A particle in a polyomino of 20 squares

· · A · · ·
· B C D · ·
· E F G · ·
H I J K L ·
M N O P Q R
· S · · T ·

A to T are unit squares. Bound the lowest eigenvalue λ of the continuum −∇² in the lettered region, with ψ = 0 on its walls. Which shared edges matter most to the lower bound?

Bounds are rounded outwards (lower ones down, upper ones up). Gaps and losses come from the printed bounds.

Enlarging the region lowers λ, so the enclosing 6×6 box gives λ ≥ π²(1/36 + 1/36) ≥ 0.5483. Rounding it into a disc of the same area 20 also lowers it (Faber–Krahn), so λ ≥ 2.4048²π/20 ≥ 0.9084. Along a wall-to-wall chord of length ℓ, the kinetic energy is at least π²/ℓ² per unit probability. Summed over the axis-parallel chords through a point, 1/ℓ² is 1/36 + 1/25 = 61/900 in N and O; 1/25 + 1/25 = 2/25 in I and J; 1/36 + 1/16 = 13/144 in P; 1/25 + 1/16 = 41/400 in K; 1/36 + 1/9 = 5/36 in Q; 1/25 + 1/9 = 34/225 in B, C, E, F and L; and no less in A, D, G, H, M, R, S and T. So λ ≥ 61π²/900 ≥ 0.6689.

The inscribed 3×4 rectangle BCDEFGIJKNOP gives λ ≤ 25π²/144 ≤ 1.714. A better trial state mixes the normalized ground states of two rectangles, each extended by zero: u₁ on BCDEFGIJKNOP (3×4, level 1.714) and u₂ on HIJKLMNOPQ (5×2, level 2.863). Where they overlap, (∫uᵢuⱼ, ∫∇uᵢ·∇uⱼ) is (0.543, 0.550) for u₁u₂. These are rounded to the safe side, and ψ = 10u₁ + 3u₂ has ∫ψ² ≥ 141.58 and ∫|∇ψ|² ≤ 230.167, so λ ≤ 1.626.

Hersch's method gives each shared edge its own number p, and adds p∫ψ² over that edge to the energy on one side and −p∫ψ² on the other, which changes nothing in total. Each square then separates into intervals with these Robin coefficients at their ends (∞ at walls), and λ is at least the lowest square's level. The table gives each interval's two coefficients and its ground state, with rounded constants and coordinates measured within the square, and adds up the exact levels, each rounded down.

square | x ends: ground state | y ends: ground state | level ≥
A | (∞, ∞): sin(πx) | (−2.93, ∞): sinh(2.91(1−y)) | 9.869 − 8.485 = 1.384
B | (∞, −0.82): sin(0.722x) | (−0.71, ∞): sin(0.906(1−y)) | 0.520 + 0.821 = 1.341
C | (0.82, 0.82): cos(1.20x − 0.60) | (−0.79, 2.93): sinh(0.320(1−y) + 0.11) | 1.438 − 0.103 = 1.335
D | (−0.82, ∞): sin(0.722(1−x)) | (−0.71, ∞): sin(0.906(1−y)) | 0.520 + 0.821 = 1.341
E | (∞, −0.48): sin(1.19x) | (−0.46, 0.71): sinh(0.266(1−y) + 0.39) | 1.407 − 0.071 = 1.336
F | (0.48, 0.48): cos(0.942x − 0.47) | (−0.13, 0.79): cos(0.674y + 0.19) | 0.887 + 0.454 = 1.341
G | (−0.48, ∞): sin(1.19(1−x)) | (−0.46, 0.71): sinh(0.266(1−y) + 0.39) | 1.407 − 0.071 = 1.336
H | (∞, −1.54): sinh(1.34x) | (0.36, ∞): sin(1.77(1−y)) | −1.806 + 3.137 = 1.331
I | (1.54, −0.35): sin(0.680x + 0.42) | (0.48, 0.46): cos(0.933y − 0.48) | 0.461 + 0.870 = 1.331
J | (0.35, 0.37): cos(0.824x − 0.40) | (0.62, 0.13): cos(0.811y − 0.65) | 0.678 + 0.658 = 1.336
K | (−0.37, 1.49): sin(0.641(1−x) + 0.41) | (0.55, 0.46): cos(0.964y − 0.52) | 0.410 + 0.928 = 1.338
L | (−1.49, ∞): sinh(1.27(1−x)) | (0.27, ∞): sin(1.73(1−y)) | −1.623 + 2.978 = 1.355
M | (∞, −1.11): sinh(0.581x) | (∞, −0.36): sin(1.30y) | −0.338 + 1.692 = 1.354
N | (1.11, −0.02): cos(0.879x − 0.90) | (2.93, −0.48): sin(0.751y + 0.25) | 0.771 + 0.564 = 1.335
O | (0.02, 0.28): cos(0.527x − 0.038) | (∞, −0.62): sin(1.03y) | 0.277 + 1.057 = 1.334
P | (−0.28, 0.57): sin(0.345(1−x) + 0.54) | (∞, −0.55): sin(1.11y) | 0.118 + 1.234 = 1.352
Q | (−0.57, 2.93): sin(0.618(1−x) + 0.21) | (2.93, −0.27): sin(0.979y + 0.32) | 0.381 + 0.958 = 1.339
R | (−2.93, ∞): sinh(2.91(1−x)) | (∞, ∞): sin(πy) | −8.485 + 9.869 = 1.384
S | (∞, ∞): sin(πx) | (∞, −2.93): sinh(2.91y) | 9.869 − 8.485 = 1.384
T | (∞, ∞): sin(πx) | (∞, −2.93): sinh(2.91y) | 9.869 − 8.485 = 1.384

Hence λ ≥ 1.331, set by H and I. Subdividing tightens this. Each row below uses the optimal p on its grid for the lower bound, and Rayleigh–Ritz with piecewise biquadratic functions for the upper one. Graded parts grow as 1:3:5:… from both ends.

parts per side | numbers p | functions | lower | upper | gap/upper | time
1 | 27 | 55 | 1.338 | 1.439 | 7.0% | 10 ms
2 equal | 134 | 269 | 1.374 | 1.429 | 3.8% | 20 ms
4 equal | 588 | 1177 | 1.398 | 1.424 | 1.8% | 70 ms
8 equal | 2456 | 4913 | 1.411 | 1.423 | 0.84% | 0.3 s
8 graded | 2456 | 4913 | 1.4155 | 1.4212 | 0.40% | 0.3 s
16 graded | 10032 | 20065 | 1.4193 | 1.4211 | 0.13% | 1.6 s

The certificate's 1.331 closes 82% of the gap between Faber–Krahn's 0.9084 and the upper bound 1.4211.

The undivided squares give 1.338 with optimal p. Here one edge at a time is held at p = 0, a plain Neumann cut, and the others are re-optimized.

edge | size of its best p | λ ≥ | loss
H–I | 1.54 | 1.226 | 0.112
K–L | 1.50 | 1.232 | 0.106
N–S | 2.94 | 1.251 | 0.087
C–F | 0.79 | 1.253 | 0.085
J–O | 0.61 | 1.260 | 0.078
A–C | 2.94 | 1.274 | 0.064
F–G | 0.48 | 1.288 | 0.050
E–F | 0.48 | 1.289 | 0.049
J–K | 0.37 | 1.296 | 0.042
K–P | 0.56 | 1.300 | 0.038
I–J | 0.35 | 1.301 | 0.037
M–N | 1.11 | 1.301 | 0.037
I–N | 0.48 | 1.307 | 0.031
E–I | 0.46 | 1.307 | 0.031

No other edge costs more than the last row. The largest p, 2.94 at A–C (tied with three others), isn't the most needed: its two squares hold 4.4% of the best trial state, and those of H–I hold 12%.